Two-sided bounds for a Dirac particle in the sech well

In the continuum in three dimensions (ħ = c = 1, unit mass), the radial Dirac equations are G′ + κG/r = (1 + E − V)F and F′ − κF/r = (1 − E + V)G, with V = −0.4 sech(0.1r). Bound the lowest level above −1 for κ = −1 (1s1/2), κ = −2 (2p3/2) and κ = 1 (2p1/2). Errors are relative to the binding energy 1 − E.

Bounds are rounded outwards (lower ones down, upper ones up). Errors come from the printed numbers.

Eliminating F shows that Q = ∫[(G′ + κG/r)²/(1 + E − V) + (1 − E + V)G²] dr vanishes on an eigenfunction. Its denominator is positive for E > −1, as V ≤ 0. Completing the square with any guess y(r) for −F/G gives Q ≥ ∫(1 + y²)(L − E)G² dr, where L = V + (1 − y² + y′ − 2κy/r)/(1 + y²). So E ≥ inf L. Since Q falls as E rises, any G with Q < 0 at a trial energy under 1 puts a level below it (Talman's minimax). Averages are taken in G². From a simple start, and with coefficients from convex optimization, each step adds the term that does best and can be rounded and proved in interval arithmetic, with near ties going to the shorter formula. A few of the others, picked by rank, are compared with it, using unrounded and uncertified optima. The tables give L at a few radii, the lower bound's error, and the time to round and prove it. Errors are measured from the middle of a validated node count's interval.

Take κ = −1 (1s1/2).
1. With y = 0.1, L = V + (0.99 + 0.2/r)/1.01 ≥ 0.659, tightest at r ≈ 3.8.
2. Adding r/(400 + r²) removes 96% of the error. That gain would be 91% as large with r/√(100 + r²) and 35% with r/(2 + r). The constant drops out. With y = 11.7r/(400 + r²), y′ + 2y/r = 11.7(1200 + r²)/(400 + r²)² and L ≥ 0.6859, tightest at r ≈ 5.1.
3. Adding r/√(400 + r²) removes 99% of the error. That gain would be 73% as large with r/(100 + r²) and under 1% with e^(−2r). With y = 3.8r/(400 + r²) + 0.39044r/√(400 + r²), y′ + 2y/r = 3.8(1200 + r²)/(400 + r²)² + 0.78088(600 + r²)/(400 + r²)^(3/2) and L ≥ 0.687065, tightest at r ≈ 0 and 6.4.
A node count gives 0.68707715 < E < 0.68707716.
step | L(1) | L(2.7) | L(4.6) | L(7) | L(10) | error | time
1 | 0.780 | 0.668 | 0.662 | 0.690 | 0.741 | 9.0% | 20 ms
2 | 0.6876 | 0.6868 | 0.6860 | 0.6871 | 0.6946 | 0.38% | 50 ms
3 | 0.687067 | 0.687072 | 0.687071 | 0.687067 | 0.687184 | 0.0039% | 0.1 s
G = r e^(−0.3r) has ⟨V⟩ ≈ −0.348506 and ⟨0.3²/(1.6956 − V)⟩ ≈ 0.044054, whose sum is below −0.3044, so E ≤ 0.6956 (2.7%). G = r e^(−0.895√(r² + 225)) has ⟨V⟩ ≈ −0.353564323 and ⟨(0.895r/√(225 + r²))²/(1.687081 − V)⟩ ≈ 0.040644596, whose sum is below −0.312919, so E ≤ 0.687081 (0.0012%). The Schrödinger equation gives about 0.687382, rest mass included, which these bounds exclude even without the node count.

Take κ = −2 (2p3/2).
1. With y = 0.16, L = V + (0.9744 + 0.64/r)/1.0256 ≥ 0.716, tightest at r ≈ 5.9.
2. Adding r/(400 + r²) removes 93% of the error. That gain would be 89% as large with e^(−0.1r). The constant drops out. With y = 11.4r/(400 + r²), y′ + 4y/r = 11.4(2000 + 3r²)/(400 + r²)² and L ≥ 0.7377, tightest at r ≈ 6.8.
3. Adding r/√(400 + r²) removes 98% of the error. That gain would be 65% as large with r/(100 + r²). With y = 4.14r/(400 + r²) + 0.3505r/√(400 + r²), y′ + 4y/r = 4.14(2000 + 3r²)/(400 + r²)² + 1.402(500 + r²)/(400 + r²)^(3/2) and L ≥ 0.739375, tightest at r ≈ 0 and 8.0.
A node count gives 0.73940243 < E < 0.73940245.
step | L(2) | L(4.3) | L(6.5) | L(9) | L(10) | error | time
1 | 0.870 | 0.730 | 0.718 | 0.740 | 0.753 | 9.0% | 20 ms
2 | 0.7416 | 0.7392 | 0.7378 | 0.7396 | 0.7416 | 0.65% | 60 ms
3 | 0.739386 | 0.739400 | 0.739386 | 0.739384 | 0.739417 | 0.011% | 0.2 s
G = r² e^(−0.36r) has ⟨V⟩ ≈ −0.316761 and ⟨0.36²/(1.7462 − V)⟩ ≈ 0.062869, whose sum is below −0.2538, so E ≤ 0.7462 (2.6%). G = r² e^(−0.874√(r² + 225)) has ⟨V⟩ ≈ −0.323487402 and ⟨(0.874r/√(225 + r²))²/(1.739411 − V)⟩ ≈ 0.062897919, whose sum is below −0.260589, so E ≤ 0.739411 (0.0033%).

Take κ = 1 (2p1/2).
1. With y = −1.4/r + 0.15, y′ − 2y/r = 4.2/r² − 0.3/r and L ≥ 0.714, tightest at r ≈ 5.9.
2. Adding e^(−0.1r) removes 97% of the error. That gain would be 99% as large with r/(400 + r²). With y = −1.27/r + 0.388 − 0.4705e^(−0.1r), y′ − 2y/r = 3.81/r² − 0.776/r + 0.04705(20 + r)e^(−0.1r)/r and L ≥ 0.73676, tightest at r ≈ 3.3 and 7.6.
3. Adding r/(5 + r) removes 61% of the error. That gain would be 93% as large with r/√(1 + r²). With y = −1.403/r + 0.65 − 0.624e^(−0.1r) − 0.2861r/(5 + r), y′ − 2y/r = 4.209/r² − 1.3/r + 0.0624(20 + r)e^(−0.1r)/r + 0.2861(5 + 2r)/(5 + r)² and L ≥ 0.73719, tightest at r ≈ 3.6 and 8.0.
A node count gives 0.73746467 < E < 0.73746468.
step | L(2) | L(4.2) | L(6.3) | L(8.9) | L(10) | error | time
1 | 0.834 | 0.729 | 0.716 | 0.738 | 0.753 | 8.9% | 80 ms
2 | 0.74279 | 0.73708 | 0.73699 | 0.73706 | 0.73777 | 0.27% | 0.2 s
3 | 0.74001 | 0.73726 | 0.73733 | 0.73727 | 0.73756 | 0.10% | 0.3 s
G = r² e^(−0.36r) has ⟨V⟩ ≈ −0.316761 and ⟨(3/r − 0.36)²/(1.7443 − V)⟩ ≈ 0.060992, whose sum is below −0.2557, so E ≤ 0.7443 (2.6%). G = r² e^(−0.877√(r² + 225)) has ⟨V⟩ ≈ −0.323719807 and ⟨(3/r − 0.877r/√(225 + r²))²/(1.737473 − V)⟩ ≈ 0.061192676, whose sum is below −0.262527, so E ≤ 0.737473 (0.0032%).

Without the node counts, the best bounds above put E(−2) − E(−1) between 0.052294 and 0.052346, and E(1) − E(−2) between −0.00223 and −0.00190, which fixes the sign of this spin–orbit splitting.